The lowest G level of four bosons on a centre of charge 6, by projecting the repulsion

Four identical spinless bosons of unit mass and charge −1 move around a fixed charge Z = 6. In the continuum and in atomic units, H = Σᵢ(pᵢ²/2 − 6/rᵢ) + Σᵢ<ⱼ 1/rᵢⱼ. The sector G has L = 4 and even parity, with multiplets at E₁ ≤ E₂ ≤ …. Enclose E₁.

Bounds and ranges are rounded outwards (lower ends down, upper ends up), with the blocks' levels rounded down. The shares kept and each step's gap come from the printed numbers.

Without repulsion the orbitals lie at −18/n², and G begins with 1s³5g at −54.72; 1s³6g at −54.5. So E₁ ≥ −54.72. As Z → ∞ the lowest level becomes 1s³5g. The hydrogenic Slater integrals of 1s³5g, in units of Z, are F⁰ = 5/8 for 1s²; F⁰ = 0.04000, G⁴ = 325/3265173504 for 1s5g.

For a projector P on pair functions, Cauchy–Schwarz gives 1/r₁₂ ≥ P(P r₁₂ P)⁻¹P (Bazley). With a single function this replaces ⟨1/r₁₂⟩ by 1/⟨r₁₂⟩. At Z = 6 the six pairs of 1s³5g G are:
pair | number | ⟨1/r₁₂⟩ | ⟨r₁₂⟩ | share kept
1s² S | 3 | F⁰ = 3.750 | 0.3646 | 73%
1s5g G | 3 | F⁰ + G⁴/9 = 0.2400 | 4.590 | 91%
Summed over pairs, that keeps 8.88 of a repulsion of 12.0.

Let P cover all pairs from 1s, 5g, so that a boson outside this set feels no repulsion. Lower all omitted orbitals of each l to the first of them, written for instance ≥6g (Fox). This comparison Hamiltonian splits into blocks. The inner block, with all four in the set, has eight states, starting at −45.838. The others have infinitely degenerate levels. Here are the lowest few, one for each symmetry of the core, which is named by its largest component:
1s³ S + ≥6g: −45.772 − 18/36 ≥ −46.272
1s² S + ≥2p, ≥4f: −33.258 − 18/4 − 18/16 ≥ −38.883
The first undercuts −45.838, so E₁ ≥ −46.272.

Next we add hydrogenic shells or compact orbitals r^(l+j) exp(−12r), j = 0, 1, …, whose one-boson levels are also replaced by lower bounds. Compact (1,1) means one s and one p in all. At each step E₁ lies above the lesser of the two block columns, and below full CI in the same orbitals, all verified in interval arithmetic. Gaps are relative to 10.995, the best CI energy's rise above −54.72, and times leave out the integrals and the other moves.
step | added | states | inner block's lowest level | lowest other block | CI | gap | seconds | other moves tried, and their gaps
1 | 1s, 5g | 8 | −45.838 | S + ≥6g at −46.272 | −42.749 | 32% | 0.2 | –
2 | compact (1,1) | 24 | −44.548 | S + ≥6g at −44.981 | −43.045 | 18% | 0.05 | 6g–7g: 28%
3 | compact (2,2,1) | 161 | −44.020 | S + ≥6g at −44.454 | −43.376 | 9.8% | 0.3 | 6g–7g: 14%
4 | 6g–7g | 1040 | −44.134 | S + ≥8g at −44.236 | −43.556 | 6.2% | 0.5 | compact (3,3,2,1): 7.1%
5 | compact (3,3,2,1) | 3689 | −43.956 | S + ≥8g at −44.057 | −43.679 | 3.4% | 1.1 | 8g–9g: 5.3%
6 | compact (5,4,3,2) | 11026 | −43.888 | S + ≥8g at −43.989 | −43.724 | 2.4% | 1.8 | 8g–9g: 2.5%
7 | 8g–9g | 22643 | −43.888 | S + ≥10g at −43.887 | −43.725 | 1.5% | 4.2 | compact (7,6,5,4,3): 1.9%
8 | 10g | 31327 | −43.888 | S + ≥11g at −43.856 | −43.725 | 1.5% | 5.7 | –
Step 4 moves the limiting block's ≥6g to ≥8g, worth 18(1/36 − 1/64) = 0.219, and the bound, now set by S + ≥8g, gains 0.218. Step 7 moves the limiting block's ≥8g to ≥10g, worth 18(1/64 − 1/100) = 0.101, and the bound, now set by the inner block, gains 0.101. Thus −43.888 ≤ E₁ ≤ −43.725, from step 8.

These diagnostics are uncertified, and use unrounded values. The last CI state's repulsion of 10.0 comes mainly from the pair symmetries below. The fourth column is the share that the projection misses in each step's own CI state. The last is how far the lowest inner level, whichever state that then is, falls if this symmetry's repulsion is dropped.
symmetry | pairs | repulsion | missed at steps 1–8 | fall
S | 3.00 | 9.66 | 27%, 6.6%, 2.9%, 2.9%, 2.0%, 1.6%, 1.6%, 1.6% | 10.3
G | 3.00 | 0.360 | 9.2%, 9.2%, 9.2%, 0.10%, 0.11%, 0.11%, 0.074%, 0.074% | 0.539
In all 0.15 is missed, 99.6% of it in S pairs, against a last gap of 0.163. Traces aside, the CI state (in brackets, the inner block's) has 2.997 (2.997) s, 0.003 (0.002) p and 1.000 (1.000) g bosons, and in unscreened orbitals it includes 55% (55%) 1s³6g, 26% (26%) 1s³5g and 14% (14%) 1s³7g.

The G continuum starts at the lowest S level of three bosons, which a separate calculation puts in [−43.56, −43.55]. So E₁ is bound by 0.16 to 0.34. With the inner block's next level in place of its lowest, the best step gives only E₂ ≥ −43.856, which proves no gap above E₁.

Beyond first order, Δ = E₁ + (38/25)Z² − 1.99500Z lies in [−1.138, −0.975]. Projection and CI at other charges give:
Z = 4 (1s, 5g–11g + 14 compact): E₁ in [−17.441, −17.310], Δ in [−1.101, −0.970]
Z = 10 (1s, 5g–7g + 25 compact): E₁ in [−133.243, −133.030], Δ in [−1.193, −0.980]